Boundary terms in a cluster bound for the spinless t–V model on the dimerized chain at n = 1/3

Spinless fermions move on an infinite one-dimensional lattice with sites A and B in each cell. Each cell's bonds, with the far end's cell offset in brackets, are of two types:
  α (strong): A–B, with t = 1, V = 0.5
  β (weak): B–A(1), with t = 0.5, V = 0.25
Each site has two bonds.

  H = Σ_bonds [−t T_ij + V n_i n_j],

with T_ij = c†_i c_j + h.c. and n_i = c†_i c_i. There are n = 1/3 fermions per site, or 2/3 per cell, and e is the ground-state energy per site.

Take the cluster A0 B0 A1 B1 A2 B2 A3, with sites numbered 1 to 7 in that order. Sites are named by position, so B1 is site B of cell 1. Which equalities between the means of equivalent operators raise its lower bound on e most, starting from equal weights?

Bounds are rounded outwards (lower ones down, upper ones up). Gaps and percentages come from the printed numbers.

Averaging a ground state over the lattice's symmetries keeps its energy and gives equivalent terms equal means. All sites are equivalent. So if a cluster operator h has the same total coefficient, for each type of term, as one cell of H − μ Σ n_i, then 2e − (2/3)μ = ⟨h⟩, which is at least the lowest level λ of h over all sectors of particle number. Each bound has its own best μ, and a cluster's means refer to a mixture of the lowest states of h with the right density. The cluster has the bonds α 12 34 56, β 23 45 67. Equal weights give
  h = −(1/3)(T_12 + T_34 + T_56) − (1/6)(T_23 + T_45 + T_67) + (1/6)(n_1 n_2 + n_3 n_4 + n_5 n_6) + (1/12)(n_2 n_3 + n_4 n_5 + n_6 n_7) − μ[(2/7)(n_1 + n_2 + n_3 + n_4 + n_5 + n_6 + n_7)],
and e ≥ −0.45099 at μ ≈ −0.74. The largest sector has 35 states. Some of the means that should agree are (uncertified)
  T_12 0.762, T_34 0.604, T_56 0.788;
  T_23 0.448, T_45 0.365, T_67 0.394;
  n_2 n_3 0.081, n_4 n_5 0.080, n_6 n_7 0.001;
  n_1 0.362, n_2 0.416, n_3 0.332, n_4 0.318, n_5 0.380, n_6 0.431, n_7 0.094.

Upper bounds come from trial states. Uncorrelated sites, filled at random, have energy 1/24. A Hartree–Fock state with about equal densities on all sites gives e ≤ −0.41417. Matrix-product states of bond dimension 16, 40 and 100 give e ≤ −0.41498, −0.41502 and −0.41503. A gap is the distance from a lower bound to −0.41503, relative to the energy 1/24 + 0.41503 ≈ 0.45670 gained over the uncorrelated sites.

If operators F and G are equivalent in the lattice, a multiple of F − G may be added to h, and the best one forces ⟨F⟩ = ⟨G⟩. For the five types of operator whose means disagree most, among simple ones on up to three orbitals, imposing just the most violated relation gives
  n_6 − n_7, with mean 0.337: e ≥ −0.43656;
  n_2 T_56 − n_7 T_34, with mean 0.260: e ≥ −0.44064;
  n_4 T_56 − n_7 T_56, with mean 0.195: e ≥ −0.43964;
  T_56 − T_34, with mean 0.184: e ≥ −0.44874;
  T_57 − T_35, with mean 0.165: e ≥ −0.44928.
Each step below makes such trials and keeps the best, reoptimizing all coefficients. An arrow is a translation, and ~ another symmetry.
step | F | G | their sites | ⟨F⟩, ⟨G⟩ before | both after | lower bound | its rise as a share of the starting gap
1 | n_6 | n_7 | B2 ~ A3 | 0.431, 0.094 | 0.275 | −0.43656 | 40%
2 | T_57 | T_24 | A2 A3 ~ B0 B1 | 0.485, 0.216 | 0.293 | −0.43067 | 16%
3 | n_2 | n_3 | B0 ~ A1 | 0.421, 0.280 | 0.346 | −0.42833 | 6.5%
4 | n_6 T_37 | n_4 T_15 | B2 A1 A3 → B1 A0 A2 | −0.053, −0.134 | −0.096 | −0.42644 | 5.3%
5 | n_5 | n_1 | A2 → A0 | 0.367, 0.297 | 0.334 | −0.42612 | 0.9%
6 | T_37 | T_15 | A1 A3 → A0 A2 | −0.175, −0.250 | −0.211 | −0.42553 | 1.6%
7 | T_67 | T_23 | B2 A3 → B0 A1 | 0.539, 0.451 | 0.457 | −0.42502 | 1.4%
8 | T_12 | T_34 | A0 B0 → A1 B1 | 0.657, 0.612 | 0.640 | −0.42463 | 1.1%
9 | n_3 T_12 | n_7 T_56 | A1 A0 B0 → A3 A2 B2 | 0.148, 0.100 | 0.128 | −0.42420 | 1.2%

Steps 2, 4, 6 and 9 bring in operators that h did not contain. Rounded to three decimals, the final certificate, at μ = −0.767, adds to h
  0.167(n_6 − n_7) + 0.097(T_57 − T_24) + 0.025(n_2 − n_3) + 0.033(n_6 T_37 − n_4 T_15) + 0.082(n_5 − n_1) + 0.05(T_37 − T_15) + 0.046(T_67 − T_23) + 0.047(T_12 − T_34) + 0.037(n_3 T_12 − n_7 T_56).
With 0, 1, 2, … fermions the lowest levels are about 0.00, −0.336, −0.337, −0.337, −0.25, 0.41, 1.24, 2.28. The proved minimum gives e ≥ [−0.33717 − 0.767 × 2/3]/2 ≥ −0.42426. A separate certificate, not shown, has less rounded coefficients, and its own minimum over all particle numbers gives −0.42420.

Optimizing the weights of H's terms imposes 14 relations and gives −0.42538. Whole families add to that:
family | more relations | lower bound | share of that gap closed
+ n_k T_ij | 60 | −0.42355 | 18%
+ T_ij | 8 | −0.42356 | 18%
+ n_i n_j | 8 | −0.42513 | 2.4%
+ n_k n_i n_j | 20 | −0.42518 | 1.9%
+ the families on up to two orbitals together | 16 | −0.42350 | 18%
+ the families on up to three orbitals together | 96 | −0.42348 | 18%
The single families' largest mismatches at the optimized weights are n_6 T_37 −0.082 against n_4 T_15 −0.101; T_37 −0.179 against T_26 −0.231; n_3 n_7 0.102 against n_2 n_6 0.097; n_3 n_6 n_7 0.010 against n_1 n_4 n_5 0.008.
The last row took 0.3 s from a warm start, and the nine chosen relations reach 97% of its gain over their starting point.

The gap 0.00845 of the best bound splits among the terms of H by the difference of their uncertified means:
term | coefficient per site | mean in the bound | in the best trial state | part of the gap
T_ij on α bonds | −0.5 | 0.62542 | 0.62710 | −0.0008
n_i n_j on α bonds | 0.25 | 0.00997 | 0.00955 | −0.0001
T_ij on β bonds | −0.25 | 0.47666 | 0.44272 | 0.0085
n_i n_j on β bonds | 0.125 | 0.04732 | 0.05452 | 0.0009

Result: −0.42348 ≤ e ≤ −0.41503, a gap of 1.9%. The lower bound comes from adding the families on up to three orbitals together, by a separate certificate that is not shown.